Bound states of a waveguide link with two leads

· ← A · B C D
· · E F G · ·
· H I J K L ·
M N O · · ↓ ·

A to O are unit squares. Each arrow continues its row or column to infinity. With hard walls, bound the eigenvalues λₙ of −∇² below the continuum.

Bounds are rounded outwards (lower ones down, upper ones up). Gaps and binding energies come from the printed numbers.

The leads are 1 wide, so the continuum's edge is π² = 9.869604. Cutting off the leads and separating these pieces, with Neumann conditions on all sides that aren't entirely wall, can only lower any level that lies below the edge:

piece | size | hard on | levels/π²
AEIO | 1×4 | bottom, top | 0 + (1/4)² = 1/16; 0 + (1/2)² = 1/4; 0 + (3/4)² = 9/16; too high: 0 + 1 = 1
BGK | 1×3 | bottom, top | 0 + (1/3)² = 1/9; 0 + (2/3)² = 4/9; too high: 0 + 1 = 1
CD | 2×1 | right, bottom, top | too high: (1/4)² + 1 = 17/16
FJ, HN | 1×2 | bottom, top | 0 + (1/2)² = 1/4; too high: 0 + 1 = 1
L | 1×1 | right, top | (1/2)² + (1/2)² = 1/2; too high: (1/2)² + (3/2)² = 5/2
M | 1×1 | left, bottom, top | too high: (1/2)² + 1 = 5/4

With eight values below 1, at most eight levels lie there. Hard walls around FGJK (2×2, with 1/2) and HINO (2×2, with 1/2) prove at least two.

Cut each lead off. A hard wall at the cut raises the levels. A Robin wall with the coefficient κ = √(t − ε), where t is that lead's threshold, can only lower any level that lies below the energy ε. With ε at the edge, finite elements (Lehmann–Goerisch from below, Ritz from above) bracket the count:

lead kept, in widths | Robin levels ≥ | hard levels ≤ | count | time
0 | 3.014, 4.398, 6.069, 8.021, 8.200, 9.200, 10.08 | 3.028, 4.413, 6.246, 8.901, 9.380, 10.22 | 5 to 6 | 0.3 s
1/2 | 3.021, 4.406, 6.171, 8.536, 8.676, 9.241, 10.07 | 3.023, 4.408, 6.191, 8.746, 9.214, 9.428, 10.85 | 6 | 0.4 s
3/2 | 3.022, 4.406, 6.181, 8.632, 8.874, 9.272, 10.00 | 3.023, 4.407, 6.182, 8.656, 8.952, 9.298, 10.37 | 6 | 0.5 s

Putting ε at each level gives the lower bounds below, and trial tails that decay at the rate κ give the upper ones. Binding is the edge minus the upper bound.

n | κ | lower | upper | binding/edge | gap/binding
1 | 2.616 | 3.02204 | 3.02207 | 69.4% | 0.00044%
2 | 2.337 | 4.40657 | 4.40661 | 55.4% | 0.00073%
3 | 1.92 | 6.18130 | 6.18136 | 37.4% | 0.0016%
4 | 1.106 | 8.64378 | 8.64400 | 12.4% | 0.018%
5 | 0.9791 | 8.91041 | 8.91070 | 9.72% | 0.030%
6 | 0.7653 | 9.28339 | 9.28373 | 5.94% | 0.058%

So exactly six levels lie below the edge. The maps give the trial probabilities in percent (uncertified), with the sign of ψ, or ± where both signs matter.

n = 1, with under 1% in the leads:
 ·  · <1  · <1 <1 <1
 ·  · 11 21  7  ·  ·
 ·  4 22 23  7 <1  ·
<1  2  3  ·  ·  ·  ·

n = 2, with under 1% in the leads:
  ·   ·  <1   ·  <1  <1  <1
  ·   ·  <1  −8 −10   ·   ·
  · +16 +19  −6  −9  <1   ·
 +1 +17 +14   ·   ·   ·   ·

n = 3, with under 1% in the leads:
  ·   ·  +2   ·  −2  <1  <1
  ·   · +20  ±8 −15   ·   ·
  ·  −5  ±9  ±5 −16  −2   ·
 −1 −11  −4   ·   ·   ·   ·

n = 4, with 6% in the leads:
  ·   · +13   · +15  +5  <1
  ·   · +10  +5 +13   ·   ·
  ·  +1  −6  −9  −6  −5   ·
 +1  +5  <1   ·   ·   ·   ·

n = 5, with 19% in the leads:
  ·   · +18   ·  −4  −2  <1
  ·   · +11  ±2  ±3   ·   ·
  ·  <1  −1  −3 +14 +22   ·
 <1  +1  <1   ·   ·   ·   ·

n = 6, with 5% in the leads:
  ·   ·  <1   · +21 +10  +1
  ·   ·  ±1  −6  +7   ·   ·
  ·  ±2 +14  −5  ±3  +7   ·
 −3 −14  ±1   ·   ·   ·   ·